One electron on the bare nuclei of dioxane

The 14 nuclei of C₄H₈O₂ are fixed by this idealized Z-matrix, in bohr and degrees:
C1
C2 C1 2.89
O3 C2 2.71 C1 110.6
C4 O3 2.71 C2 110 C1 58
C5 C4 2.89 O3 110.6 C2 −58
O6 C5 2.71 C4 110.6 O3 58
H7 C1 2.07 C2 110.4 O3 −178
H8 C1 2.07 C2 110.9 O3 62
H9 C2 2.07 C1 110.9 O6 62
H10 C2 2.07 C1 110.4 O6 −178
H11 C4 2.07 O3 108.5 C2 64
H12 C4 2.07 O3 108 C2 −179
H13 C5 2.07 C4 110.9 O3 −62
H14 C5 2.07 C4 110.4 O3 178
One nonrelativistic electron in ℝ³ has H = −½Δ − Σ Zᵢ/rᵢ in atomic units. We enclose the deepest levels of this ion, C₄H₈O₂⁴⁷⁺.

Bounds are rounded outwards (lower ones down, upper ones up). Percentages come from the printed numbers.

Near a nucleus Z, the other 13 attract by Φ + U₁ + U₂ + …, where the multipole Uₗ has the angular mean square (Mₗrˡ)²/(2l+1), so M₁ is the field. Its 1s level should be near e = −Z²/2 − Φ. Distances are shown rounded, but all sums use them unrounded.
C1: Φ = 6/2.89 + 8/4.61 + 6/5.31 + 6/4.46 + 8/2.73 + 2×1/2.07 + 1/4.11 + 1/4.10 + 1/6.09 + 1/7.17 + 1/4.95 + 1/6.25 ≈ 11.336, so e ≈ −29.336. The fields, 1.1 from O6, 0.72 from C2, 0.38 from O3, 0.30 from C5 and 9 more, combine to M₁ = 1.63; M₂ = 0.305 and M₃ = 0.260.
C2: Φ = 6/2.89 + 8/2.71 + 6/4.44 + 6/5.31 + 8/4.62 + 1/4.10 + 1/4.11 + 2×1/2.07 + 1/4.94 + 1/6.22 + 1/6.09 + 1/7.17 ≈ 11.363, so e ≈ −29.363. The fields, 1.1 from O3, 0.72 from C1, 0.38 from O6, 0.30 from C4 and 9 more, combine to M₁ = 1.64; M₂ = 0.312 and M₃ = 0.264.
O3: Φ = 2×6/4.61 + 2×6/2.71 + 8/5.39 + 2×1/6.39 + 2×1/5.15 + 1/3.88 + 2×1/3.90 + 1/3.89 ≈ 10.246, so e ≈ −42.246. The fields, 0.82 from C2, 0.82 from C4, 0.28 from C1, 0.28 from C5 and 9 more, combine to M₁ = 1.81; M₂ = 0.388 and M₃ = 0.189.
C4: Φ = 6/5.31 + 6/4.44 + 8/2.71 + 6/2.89 + 8/4.61 + 1/7.17 + 1/6.09 + 1/4.91 + 1/6.23 + 2×1/2.07 + 1/4.11 + 1/4.10 ≈ 11.369, so e ≈ −29.369. The fields, 1.1 from O3, 0.72 from C5, 0.38 from O6, 0.30 from C2 and 9 more, combine to M₁ = 1.64; M₂ = 0.312 and M₃ = 0.264.
C5: Φ = 6/4.46 + 6/5.31 + 8/4.61 + 6/2.89 + 8/2.71 + 1/6.25 + 1/4.95 + 1/6.07 + 1/7.18 + 1/4.11 + 1/4.10 + 2×1/2.07 ≈ 11.360, so e ≈ −29.360. The fields, 1.1 from O6, 0.72 from C4, 0.38 from O3, 0.30 from C1 and 9 more, combine to M₁ = 1.64; M₂ = 0.311 and M₃ = 0.264.
O6: Φ = 6/2.73 + 6/4.62 + 8/5.39 + 6/4.61 + 6/2.71 + 1/3.92 + 2×1/3.90 + 2×1/5.16 + 1/6.41 + 1/6.39 + 1/3.89 ≈ 10.221, so e ≈ −42.221. The fields, 0.82 from C5, 0.80 from C1, 0.28 from C4, 0.28 from C2 and 9 more, combine to M₁ = 1.80; M₂ = 0.385 and M₃ = 0.186.

Cutting space into disjoint balls and their exterior, with Neumann conditions, lowers every level. For a nucleus alone in a ball of radius d, the slopes of hydrogen's regular s and p solutions at Zd give floors, in units of Z²: O (d = 0.7) has its first two levels above −0.503×64 and −0.181×64; C (d = 0.9) has its first two levels above −0.504×36 and −0.183×36; H (d = 0.6) has no level under −2.557. In O3's ball the others attract by at most Σ Z/(distance − 0.7) ≈ 2×6/3.91 + 2×6/2.01 + 8/4.69 + 2×1/5.69 + 2×1/4.45 + 1/3.18 + 2×1/3.20 + 1/3.19, which rounds up to 12.9. The exterior's potential is harmonic, so it is lowest on some ball's surface. For each ball, here are that attraction, the floors under its first two levels, and the floor under the potential on its surface.
ball | others | first | second | surface
C1, C2, C4, C5 | 15.8 | −34.0 | −22.4 | −22.5
O3 | 12.9 | −45.1 | −24.5 | −24.4
O6 | 12.8 | −45.0 | −24.4 | −24.3
H8 (the worst H) | 14.0 | −16.6 | – | −15.7
So at most 6 levels lie under ρ = −24.5, set by O3's second level, and the ground energy is at least −45.1, against −1152 for the united atom.

With that count, Temple's lower bound lies about σ²/(−24.5 − e) under the energy of a trial function with variance σ². A plain 1s has σ² ≈ M₁²/Z² + 9M₂²/2Z⁴ + 45M₃²/Z⁶. The factor 1 + Σ Uₗ(1/(lZ²) + r/((l+1)Z)), over l ≤ L, cancels those multipoles and gains about 9M₁²/4Z⁴ + 15M₂²/2Z⁶ + 525M₃²/8Z⁸.
C1: σ² ≈ 1.63²/36 + 0.305²/288 + 0.260²/1037 ≈ 0.074, and with every remainder bounded it is at most 0.075, costing 0.075/4.84 = 0.015. Polarizing gains 0.0046 + 1.5×10⁻⁵ + 2.6×10⁻⁶, and leaves σ² ≤ 0.00073, 0.00028, 0.00019 for L = 1, 2, 3.
C2: σ² ≈ 1.64²/36 + 0.312²/288 + 0.264²/1037 ≈ 0.075, and with every remainder bounded it is at most 0.076, costing 0.076/4.86 = 0.016. Polarizing gains 0.0047 + 1.6×10⁻⁵ + 2.7×10⁻⁶, and leaves σ² ≤ 0.00075, 0.00028, 0.00020 for L = 1, 2, 3.
O3: σ² ≈ 1.81²/64 + 0.388²/910 + 0.189²/5825 ≈ 0.051, and with every remainder bounded it is at most 0.052, costing 0.052/17.7 = 0.0029. Polarizing gains 0.0018 + 4.3×10⁻⁶ + 1.4×10⁻⁷, and leaves σ² ≤ 0.00022, 3.2×10⁻⁵, 2.4×10⁻⁵ for L = 1, 2, 3.
C4: σ² ≈ 1.64²/36 + 0.312²/288 + 0.264²/1037 ≈ 0.075, and with every remainder bounded it is at most 0.076, costing 0.076/4.87 = 0.016. Polarizing gains 0.0047 + 1.6×10⁻⁵ + 2.7×10⁻⁶, and leaves σ² ≤ 0.00075, 0.00028, 0.00020 for L = 1, 2, 3.
C5: σ² ≈ 1.64²/36 + 0.311²/288 + 0.264²/1037 ≈ 0.075, and with every remainder bounded it is at most 0.076, costing 0.076/4.86 = 0.016. Polarizing gains 0.0047 + 1.6×10⁻⁵ + 2.7×10⁻⁶, and leaves σ² ≤ 0.00075, 0.00028, 0.00020 for L = 1, 2, 3.
O6: σ² ≈ 1.80²/64 + 0.385²/910 + 0.186²/5825 ≈ 0.051, and with every remainder bounded it is at most 0.051, costing 0.051/17.7 = 0.0029. Polarizing gains 0.0018 + 4.2×10⁻⁶ + 1.4×10⁻⁷, and leaves σ² ≤ 0.00022, 3.1×10⁻⁵, 2.4×10⁻⁵ for L = 1, 2, 3.

Lehmann's method treats the 6 functions together: if (H−λ)(H−ρ) is negative on the span of m of them, m levels lie between λ and ρ. Terms between sites are bounded by Cauchy–Schwarz. This and Ritz's upper bounds take 0.8 s of interval arithmetic. The table has each level's enclosure without polarization, its widths before rounding as L grows, and the best enclosure.
level | near | L=0 | widths at L=1, 2, 3 | best | width/Φ
1 | O3 | [−42.2494, −42.2464] | 1×10⁻⁵, 2×10⁻⁶, 1×10⁻⁶ | [−42.248304, −42.248302] | 2×10⁻⁵%
2 | O6 | [−42.2243, −42.2214] | 1×10⁻⁵, 2×10⁻⁶, 1×10⁻⁶ | [−42.223199, −42.223197] | 2×10⁻⁵%
3 | C4 | [−29.385, −29.368] | 0.0002, 9×10⁻⁵, 8×10⁻⁵ | [−29.37328, −29.37319] | 0.0008%
4 | C2 | [−29.379, −29.363] | 0.0002, 6×10⁻⁵, 5×10⁻⁵ | [−29.36774, −29.36768] | 0.0005%
5 | C5 | [−29.376, −29.359] | 0.0002, 9×10⁻⁵, 8×10⁻⁵ | [−29.36468, −29.36460] | 0.0007%
6 | C1 | [−29.352, −29.336] | 0.0002, 6×10⁻⁵, 5×10⁻⁵ | [−29.34111, −29.34105] | 0.0005%

Only the rounding of the Z-matrix makes Φ differ within {C1, C2, C4, C5} and {O3, O6}, which symmetry would make equivalent. To more digits C4's e is in [−29.3685153, −29.3685152], so level 3 lies between 0.00467 and 0.00477 below it. The balls' −45.1 was 6.7% too low.